Bounds from closed walks for the Hubbard model on the two-leg ladder at n = 1

Spin-½ electrons move on an infinite one-dimensional lattice with sites A and B in each cell. Each cell's bonds, with the far end's cell offset in brackets, are of two types:
  α (legs): A–A(1), B–B(1)
  β (rungs): A–B
Each site has three bonds.

  H = −Σ_bonds t T_ij + Σ_sites U d_i,

with T_ij = Σ_σ (c†_iσ c_jσ + h.c.), n_i = n_i↑ + n_i↓ and d_i = n_i↑ n_i↓. Here t = 1 and U = 3. There is n = 1 electron per site, and e is the ground-state energy per site. What do closed walks prove about e and ⟨d⟩?

Bounds are rounded outwards (lower ones down, upper ones up). Gaps come from the printed bounds, as does the percentage after “at least”, which is rounded down.

The Langer–Mattis bound. The lattice is bipartite, so averaging over particle–hole conjugation makes every ⟨n_iσ⟩ = ½. Then b_iσ = (2n_i,−σ − 1)c_iσ has {b, b†} = 1 and ⟨{c, b†}⟩ = 0, so c and b obey Pauli's principle as two orbitals would. Since d = (c†b + b†c)/4 + n_σ/2, H is quadratic in them apart from U/4 per site, and a level ε of the hopping matrix gives the block [[ε, 0.375], [0.375, 0]] for each spin. Filling the negative levels gives
  e ≥ 0.75 − avg √(ε² + 0.5625),
where avg is the mean over that matrix's spectrum. The Fermi sea in a staggered magnetic field ±Δ has ⟨d_i⟩ = ¼ − m_i², m_i being its staggered shift of ⟨n_i↑⟩. With |U|m² ≥ 2Δm − Δ²/|U|,
  e ≤ 0.75 + Δ²/3 − avg √(ε² + Δ²).

At wave number k the levels solve ε² + (4 cos k)ε + 1 + 2 cos 2k = 0. Let w count the walks of j steps to each site. Then Σw², averaged over the start, is M_2j = avg ε^2j.
  From A (and likewise B), by j:
    1: 1 on A(−1), B, A(1). Σw² = 3.
    2: 3 on A; 2 on B(−1), B(1); 1 on A(−2), A(2). Σw² = 19.
    3: 7 on B; 6 on A(−1), A(1); 3 on B(−2), B(2); 1 on A(−3), A(3). Σw² = 141.
    4: 19 on A; 16 on B(−1), B(1); 10 on A(−2), A(2); 4 on B(−3), B(3); 1 on A(−4), A(4). Σw² = 1107.
    5: 51 on B; 45 on A(−1), A(1); 30 on B(−2), B(2); 15 on A(−3), A(3); 5 on B(−4), B(4); 1 on A(−5), A(5). Σw² = 8953.
    6: 141 on A; 126 on B(−1), B(1); 90 on A(−2), A(2); 50 on B(−3), B(3); 21 on A(−4), A(4); 6 on B(−5), B(5); 1 on A(−6), A(6). Σw² = 73789.
So M_2 = 3, M_4 = 19, M_6 = 141, M_8 = 1107, M_10 = 8953 and M_12 = 73789.

In x = ε², the square root has negative even derivatives and positive odd ones. So Gauss's quadrature overestimates its mean, and Radau's, with an extra node at x = 0, underestimates it.
  One Gauss node, at M_2: e ≥ 0.75 − √(3 + 0.5625) ≥ −1.1375.
  One Radau node, at M_4/M_2 = 19/3 with weight M_2²/M_4 = 9/19, and Δ = 1.1: 0.75 + 121/300 − (10/19) × 1.1 − (9/19)√(19/3 + 1.21) gives e ≤ −0.7265.
More nodes are zeros of the orthogonal polynomials P_(j+1) = εP_j − a_j P_(j−1), with a_j = 3, 10/3, 31/15, 303/155, 8530/3131, 330863/172306. Each sum is of weight × square root, and its bound is certified from unrounded values.
  Gauss, to M_6: 5x² − 42x + 31 = 0 at 0.817693 and 7.582307; 0.677394 × 1.174816 + 0.322606 × 2.853911 ≈ 1.716502, so e ≥ −0.9666.
  Radau, to M_8, Δ = 0.96: 31x² − 321x + 576 = 0 at 2.30949 and 8.04535; 0.35069 × 0.96000 + 0.38772 × 1.79752 + 0.26159 × 2.99449 ≈ 1.81693, so e ≤ −0.7597.
  Gauss, to M_10: 101x³ − 1321x² + 4188x − 1706 = 0 at 0.47631, 4.24092 and 8.36198; 0.56099 × 1.01922 + 0.22766 × 2.19167 + 0.21135 × 2.98739 ≈ 1.70211, so e ≥ −0.9522.
  Radau, to M_12, Δ = 0.93: 1706x³ − 25589x² + 104661x − 89684 = 0 at 1.16090, 5.30914 and 8.52937; 0.23802 × 0.93000 + 0.39226 × 1.42331 + 0.18908 × 2.48476 + 0.18064 × 3.06501 ≈ 1.80315, so e ≤ −0.7648.
Walks of 16 steps give −0.9494 ≤ e ≤ −0.7656, and of 24 steps give −0.9485 ≤ e ≤ −0.7658, and of 32 steps give −0.9484 ≤ e ≤ −0.7658, in <0.1 s. By Radau's rule the lower formula is at most −0.9483.

Anderson's bound instead spreads one cell of H − μN over equivalent terms of an operator h on the sites A0 B0 A1 B1 A2 B2, numbered from 1, and takes its lowest level over all particle numbers. Sites are named by position, so B1 is site B of cell 1. The best weights, at μ = 2.04, round to
  h = −2(T_13 + T_24 + T_35 + T_46)/4 − 0.31(T_12 + T_56)/2 − 0.69 T_34 + 1.7(d_1 + d_2 + d_5 + d_6)/4 + 4.3(d_3 + d_4)/2 − 1.57(n_1 + n_2 + n_5 + n_6)/4 − 2.51(n_3 + n_4)/2.
With 0, 1, 2, … electrons the lowest levels are about 0.00, −2.24, −3.99, −4.73, −5.36, −5.81, −6.172, −6.169, −6.08, −5.81, −5.43, −4.04, −2.16. The proved minimum gives e ≥ [−6.1725 + 2.04 × 2]/2 ≥ −1.0463.
Below, U varies, and the best bounds' gap is relative to |upper bound|.
U | Langer–Mattis | cluster | upper bound | gap
0.75 | −1.2757 | −1.4873 | −1.2423 | 2.7%
1.5 | −1.1454 | −1.3241 | −1.0618 | 7.9%
3 | −0.9484 | −1.0463 | −0.7658 | 24%
6 | −0.6946 | −0.6705 | −0.4593 | 46%
12 | −0.4360 | −0.3520 | −0.2442 | 44%
The cluster is better at U = 6 and 12. At large U the two formulas tend to −6/|U| and −3/|U|.

At U = 3, a matrix-product state of bond dimension 100 improves the upper bound to −0.8332, so at least 36% of the gap between the two 32-step bounds lies on the upper side. Thus −0.9484 ≤ e ≤ −0.8332. The lower bound comes from walks of 32 steps, by a separate certificate that is not shown. Since e is concave in U with slope ⟨d⟩, the chord to U = 6 gives ⟨d⟩ ≥ (−0.6705 + 0.8332)/3 ≥ 0.054, and that to U = 0.75 gives ⟨d⟩ ≤ (−0.8332 + 1.2757)/2.25 ≤ 0.197. Uncertified, the lower formula's slope is 0.111, and the best trial state has 0.143.